# Squares built from the electrons' equations of motion: two Ge–C π bonds of the molecule [CH2]=[Ge]=[CH2]

The molecule C₂H₄Ge (SMILES [CH2]=[Ge]=[CH2], with its heavy atoms numbered from the left). Bond lengths in Å: C1–Ge, Ge–C3 1.85. We keep 4 electrons in 4 atom-centred combinations of RHF/def2-SVP orbitals, and freeze the other 44. They are 1 = p(C1), 2 = p(Ge), 3 = p′(Ge), 4 = p(C3). Only the Coulomb integrals (pp|qq) are kept, and the mean field of the others is included in h.

H = Σ h_pq E_pq + ½ Σ (pq|rs) (E_pq E_rs − δ_qr E_ps), where E_pq = a†_p↑ a_q↑ + a†_p↓ a_q↓. It is defined by these rounded integrals, in units of 10 millihartree, with h_pq = h_qp and (pq|rs) = (qp|rs) = (rs|pq). Any others are zero.
h11 = −106, h22 = −105, h33 = −105, h44 = −106, h12 = −10, h13 = 1, h14 = −1, h23 = 3, h24 = 1, h34 = −10
(11|11) = 57, (11|22) = 25, (11|33) = 23, (11|44) = 16, (22|22) = 38, (22|33) = 32, (22|44) = 23, (33|33) = 38, (33|44) = 25, (44|44) = 57

Proved bounds are rounded outwards, and the gaps between them come from the printed numbers. Means, estimates and other approximate numbers below are rounded one at a time, so a list of them can miss its exact total in the last digit, and one that shows as zero may just be small. The bounds and gains that are used to compare choices come from unrounded coefficients, so a proof with rounded ones can differ from them. Choices that are combined are tuned again together, so their gains do not simply add.

The aim is to bound the lowest energy E of 4 electrons from below, with one pair of squares for each spin orbital. Write a1 = a_1↑, s1↓ = 2 a†_1↓ a_1↓ − 1, z1 = E_11 − 1, T12 = E_12 + E_21 and |A|² = A†A. In these terms,
H = −278 − 13.5 z1 − 6 z2 − 6 z3 − 13.5 z4 − 10 T12 + T13 − T14 + 3 T23 + T24 − 10 T34 + 28.5 z1² + 19 z2² + 19 z3² + 28.5 z4² + 25 z1 z2 + 23 z1 z3 + 16 z1 z4 + 32 z2 z3 + 23 z2 z4 + 25 z3 z4

## A trial state

For an upper bound use a Gutzwiller state ψ. Start from the determinant with these molecular orbitals, given as unnormalized combinations of orbitals 1 to 4:
two electrons in each of (20, 10, −1, 1) and (1, −1, 10, 20)
Expand it in occupations of the original orbitals, and multiply each term by g_p for every doubly occupied p, with g = (0.35, 1, 1, 0.35).
Summing exactly over its determinants gives, after rounding,
⟨z⟩ ≈ (0.09, −0.09, −0.09, 0.09), with the variances (0.26, 0.27, 0.27, 0.26)
⟨T12⟩ ≈ 1.73, ⟨T13⟩ ≈ −0.02, ⟨T14⟩ ≈ 0.23, ⟨T23⟩ ≈ −0.30, ⟨T24⟩ ≈ −0.02, ⟨T34⟩ ≈ 1.73
and E ≤ −302.88.

## The squares

The commutator [a_p, H] is a sum of hops h_pq a_q, plus a_p times the potential of the other electrons. Take an operator of that form, with adjustable coefficients:
B_p = (φ_p + Δ_p s_p↓) a_p + Σ f_pq a_q, with φ_p = v_p + Σ Λ_pq z_q, and both sums over q ≠ p.
If B_p were exactly [a_p, H − μN], and removing an electron from p and adding one to it each cost a sharp energy w, measured from the chemical potential μ, then w a_p + B_p and w a_p† − B_p† would both annihilate the ground state. Scaling w and B_p together only changes the weight of their squares, so our w needn't be that energy. So let G_p be (|w a_p + B_p|² + |w a_p† − B_p†|²)/4w, plus the same with the spins exchanged. Its terms with six fermion operators cancel, and expanding gives
G_p = w/2 + ½ Σ f_pq (1 − Λ_pq/2w) T_pq + Δ_p (2 z_p² − 1) + (1 + Δ_p/w) φ_p z_p + (Σ f_pq² + Δ_p² + φ_p²)/2w ≥ 0.
We allow an f_pq only where h_pq isn't zero. Then f_pq + f_qp ≈ 2 h_pq would pay for a whole hop, though it is usually best to pay for only part. Each Δ_p takes 2 Δ_p z_p² out of the repulsion, and the constant is least when w² ≈ Σ f_pq² + Δ_p² + v_p². Whatever hopping is left over can still be bounded by filling levels, and whatever repulsion is left over can be dropped, so long as it stays positive.

## Using only each orbital's own repulsion

Begin with every Λ = 0. For charges that add up to zero, the repulsion is at least about 2.9 Σ z², so equal Δ could be at most about 1.5. Tuning all the coefficients numerically, and keeping the best of five attempts after rounding, gives
w1 = 17.9, B1 = (−3.9 + 9.6 s1↓) a1 − 14.8 a2 + 0.8 a3 − 2.3 a4
w2 = 2.5, B2 = (0.5 + s2↓) a2 − 2 a1 + 0.9 a3 + 0.1 a4
w3 = 2.5, B3 = (0.5 + s3↓) a3 + 0.1 a1 + 0.9 a2 − 2 a4
w4 = 17.9, B4 = (−3.9 + 9.6 s4↓) a4 − 2.3 a1 + 0.8 a2 − 14.8 a3

Expanded and rounded, without the terms that round to zero, these give
G1 ≈ 8.6 − 6 z1 − 7.4 T12 + 0.4 T13 − 1.2 T14 + 19.2 z1²
G2 ≈ 1.5 + 0.7 z2 − T12 + 0.5 T23 + 0.1 T24 + 2 z2²
G3 ≈ 1.5 + 0.7 z3 + 0.1 T13 + 0.5 T23 − T34 + 2 z3²
G4 ≈ 8.6 − 6 z4 − 1.2 T14 + 0.4 T24 − 7.4 T34 + 19.2 z4²

What the unrounded G leave is
H − Σ G ≈ −298.2 − 7.5 z1 − 6.7 z2 − 6.7 z3 − 7.5 z4 − 1.6 T12 + 0.6 T13 + 1.3 T14 + 2.1 T23 + 0.6 T24 − 1.6 T34 + 9.3 z1² + 17 z2² + 17 z3² + 9.3 z4² + 25 z1 z2 + 23 z1 z3 + 16 z1 z4 + 32 z2 z3 + 23 z2 z4 + 25 z3 z4
Exact elimination shows that its quadratic part W(z), before rounding, is nonnegative for charges that add up to zero, so we can drop the square W(z − m), with the tuned centre m = (0.06, −0.06, −0.06, 0.06), which has the same sum as z. With the unrounded coefficients, that leaves a constant of at least −266.03 and a matrix of terms in the E_pq whose eigenvalues, rounded down, are −11.91, −7.6, −7.59 and −5.11. Filling the lowest gives E ≥ −266.03 − 2·11.91 − 2·7.6 = −305.05.

The lower bound is at most 2.17 below the upper bound. Evaluating each nonnegative part in ψ shows where that slack lies.

| part | slack |
| --- | --- |
| G1 | 0.20 |
| G2 | 0.10 |
| G3 | 0.10 |
| G4 | 0.20 |
| the dropped square W(z − m) | 0.72 |
| the one-electron part, above its minimum | 0.85 |

## Adding the other orbitals' charges

The Δ are limited by the patterns of charges on which W nearly vanishes, and it is smallest on about (−0.9, 1.0, −1.0, 0.9). These squares make each charge fluctuate, but say nothing about how different charges are correlated, so the bound acts as if they fluctuated together in the cheapest way. A term Λ_pq lets G_p limit the covariance of z_p and z_q, so it should help most where the covariance that the bound assumes is furthest from that in ψ. The table has every pair. The last column is the gain from allowing that pair's two Λ (computed, allowing several squares for each orbital, and not proved).

| pair | covariance that the bound assumes | in ψ | gain |
| --- | --- | --- | --- |
| 1–2 | −0.26 | −0.26 | 0.18 |
| 1–3 | 0.26 | 0.00 | 0.50 |
| 1–4 | −0.23 | 0.00 | 0.44 |
| 2–3 | −0.29 | −0.01 | 0.45 |
| 2–4 | 0.26 | 0.00 | 0.50 |
| 3–4 | −0.26 | −0.26 | 0.18 |

A pair can help with others though not alone, so we start from all those in the table, and leave out each in turn, smallest gain first, if 90% of their combined gain remains. With several squares still allowed, all the pairs in the table would together gain about 0.77, and 1–4, 2–3 and 2–4 alone give 0.72 of that. Tuning again as before, with just one G for each orbital, gives
w1 = 1, B1 = (−0.2 + 0.5 s1↓) a1 − 0.8 a2 + 0.1 a3 − 0.1 a4
w2 = 22.1, B2 = (4.8 + 10.5 s2↓ + 24.8 z3 + 24 z4) a2 − 17.9 a1 + 3.6 a3 + 0.4 a4
w3 = 9.3, B3 = (2.3 + 3.8 s3↓ + 1.1 z2) a3 + 0.7 a1 + 3.3 a2 − 7.7 a4
w4 = 13.7, B4 = (−2.8 + 7.3 s4↓ − 6.7 z1 − 6.1 z2) a4 − 2.3 a1 + 0.6 a2 − 11.3 a3

Expanded and rounded, without the terms that round to zero, these give
G1 ≈ 0.5 − 0.3 z1 − 0.4 T12 + 0.1 T13 − 0.1 T14 + z1²
G2 ≈ 11.1 + 7.1 z2 + 5.4 z3 + 5.2 z4 − 9 T12 + 0.8 T23 + 0.1 T24 + 21 z2² + 13.9 z3² + 13 z4² + 36.6 z2 z3 + 35.4 z2 z4 + 26.9 z3 z4
G3 ≈ 5.7 + 0.3 z2 + 3.2 z3 + 0.4 T13 + 1.6 T23 − 3.9 T34 + 0.1 z2² + 7.6 z3² + 1.5 z2 z3
G4 ≈ 6.6 + 1.4 z1 + 1.2 z2 − 4.3 z4 − 1.4 T14 + 0.4 T24 − 5.7 T34 + 1.6 z1² + 1.4 z2² + 14.6 z4² + 3 z1 z2 − 10.3 z1 z4 − 9.4 z2 z4

What the unrounded G leave is
H − Σ G ≈ −301.9 − 14.6 z1 − 14.6 z2 − 14.6 z3 − 14.4 z4 − 0.7 T12 + 0.6 T13 + 0.5 T14 + 0.7 T23 + 0.5 T24 − 0.5 T34 + 25.9 z1² − 3.4 z2² − 2.5 z3² + 0.9 z4² + 22 z1 z2 + 23 z1 z3 + 26.3 z1 z4 − 6.1 z2 z3 − 3.1 z2 z4 − 1.9 z3 z4
Exact elimination shows that its quadratic part W(z), before rounding, is nonnegative for charges that add up to zero, so we can drop the square W(z − m), with the tuned centre m = (0.02, −0.26, 0.24, 0), which has the same sum as z. With the unrounded coefficients, that leaves a constant of at least −247.03 and a matrix of terms in the E_pq whose eigenvalues, rounded down, are −15.48, −13.17, −13.17 and −13.14. Filling the lowest gives E ≥ −247.03 − 2·15.48 − 2·13.17 = −304.33.

The lower bound is at most 1.45 below the upper bound. Evaluating each nonnegative part in ψ shows where that slack lies.

| part | slack |
| --- | --- |
| G1 | 0.01 |
| G2 | 0.35 |
| G3 | 0.40 |
| G4 | 0.19 |
| the dropped square W(z − m) | 0.20 |
| the one-electron part, above its minimum | 0.30 |

## Result

So −304.33 ≤ E ≤ −302.88 is proved for this Hamiltonian. The window is 1.45 wide (about 14 millihartree). Diagonalizing in floating point gives E ≈ −302.97, which isn't part of the proof.